A strict-correlation bound on the ground state of four electrons hopping on 9 sites in a row

A finite lattice model has four spin-polarized electrons, at most one per site. The sites are at A 0, B 1, C 2, D 3, E 4, F 5, G 6, H 7, J 8. The Coulomb pair energy 100/r is rounded to w = 100, 50, 33, 25, 20, 17, 14, 13 at distances r = 1, 2, 3, 4, 5, 6, 7, 8. A neutralizing background, −(4/9)Σ_j w_ij, gives the rounded site energies v = A −121, B −160, C −176, D −183, E −185, F −183, G −176, H −160, J −121. With n_i counting the particles on site i, the Hamiltonian is Ĥ = T + Σ v_i n_i + W, where W is the total repulsion and T hops with amplitude −t = −15 along the bonds AB, BC, CD, DE, EF, FG, GH, HJ. E₀ is its lowest eigenvalue.

Bounds are rounded outwards (lower ones down, upper ones up). Gaps come from the printed numbers.

The pair energies are
    B   C   D   E   F   G   H   J
A 100  50  33  25  20  17  14  13
B     100  50  33  25  20  17  14
C         100  50  33  25  20  17
D             100  50  33  25  20
E                 100  50  33  25
F                     100  50  33
G                         100  50
H                             100

Upper bounds. Without hopping, the best configuration (list of occupied sites) is BDFH, with repulsion 50 + 25 + 17 + 50 + 25 + 50 = 217 and site energy −686, so E₀ ≤ −469. A trial vector from diagonalizing 126 states gives E₀ ≤ −516.17, with ⟨n⟩ = A 0.32, B 0.64, C 0.22, D 0.72, E 0.19, F 0.72, G 0.22, H 0.64, J 0.32 (rounding makes them total 3.99). Gaps are relative to the 47.17 that hopping gains.

Lower bounds. For any potential u, Ĥ = (T + Σ (v_i + u_i) n_i) + (W − Σ u_i n_i). The first part describes free fermions, and is at least the sum of its lowest filled levels, which are rounded down here. The second is classical, and is at least its minimum over the 126 configurations.
1. Take u = 0. The filled levels sum to −209.36 − 197.74 − 185.74 − 174.02 = −766.86. The classical minimum is 166, at ACFJ (tied with ADGJ). So E₀ ≥ −600.86 (gap 180%).
2. Take u = −v, which leaves bare hopping. The filled levels sum to −28.54 − 24.28 − 17.64 − 9.28 = −79.74. The classical minimum is 217 − 686 = −469, at BDFH. So E₀ ≥ −548.74 (gap 69%).
3. Take the mean field of the trial occupations, Σ_{j≠i} w_ij ⟨n_j⟩, rounded and shifted: u = (1, 0, 75, 15, 90, 15, 75, 0, 1). The filled levels sum to −177.26 − 172.91 − 167.09 − 166.11 = −683.37. The classical minimum is 217 − 241 = −24, at ACEG (tied with CEGJ). So E₀ ≥ −707.37 (gap 405%).
4. Maximize over u, which is Kohn–Sham theory with the strictly correlated functional, and round: u = (0, 26, 51, 55, 60, 55, 51, 26, 0). The filled levels sum to −156.04 − 152.94 − 145.85 − 135.98 = −590.81. The classical minimum is 217 − 162 = 55, at ACEG (tied with ACEH, ACFH, BDFH, BDGJ, BEGJ and CEGJ). So E₀ ≥ −535.81 (gap 42%).

Before u is rounded, mixtures of the free ground states and of the classical minima share one density, A 0.24, B 0.65, C 0.35, D 0.57, E 0.37, F 0.57, G 0.35, H 0.65, J 0.24 (uncertified; rounding makes them total 3.99). The determinant of the filled levels is itself a trial state, with energy at most −506.3. The gap of 19.64 has two sources: the trial vector lies 7.02 above step 4's sum of levels and 12.62 above its classical minimum. Eight of the vector's likeliest configurations are
configuration | repulsion W | Σu | W − Σu above its minimum | probability
BDFH | 50 + 25 + 17 + 50 + 25 + 50 = 217 | 162 | 0 | 0.253
ADFH | 33 + 20 + 14 + 50 + 25 + 50 = 192 | 136 | 1 | 0.103
BDFJ | 50 + 25 + 14 + 50 + 20 + 33 = 192 | 136 | 1 | 0.103
ACFH | 50 + 20 + 14 + 33 + 20 + 50 = 187 | 132 | 0 | 0.050
BDGJ | 50 + 20 + 14 + 33 + 20 + 50 = 187 | 132 | 0 | 0.050
ADFJ | 33 + 20 + 13 + 50 + 20 + 33 = 169 | 110 | 4 | 0.038
BCFH | 100 + 25 + 17 + 33 + 20 + 50 = 245 | 158 | 32 | 0.037
BDGH | 50 + 20 + 17 + 33 + 25 + 100 = 245 | 158 | 32 | 0.037

Changing the hopping, with u optimized anew and each gap relative to that hopping's gain:
t | E₀ ≥, with u = 0 | E₀ ≥, best u | E₀ ≤ | gap
2 | −561.9 | −472.93 | −470.17 | 236%
5 | −566.9 | −485.56 | −476.08 | 134%
15 | −600.9 | −535.81 | −516.17 | 42%
20 | −622.2 | −561.80 | −540.33 | 30%
50 | −767.8 | −720.08 | −694.60 | 11%
200 | −1555.1 | −1516.56 | −1488.37 | 2.8%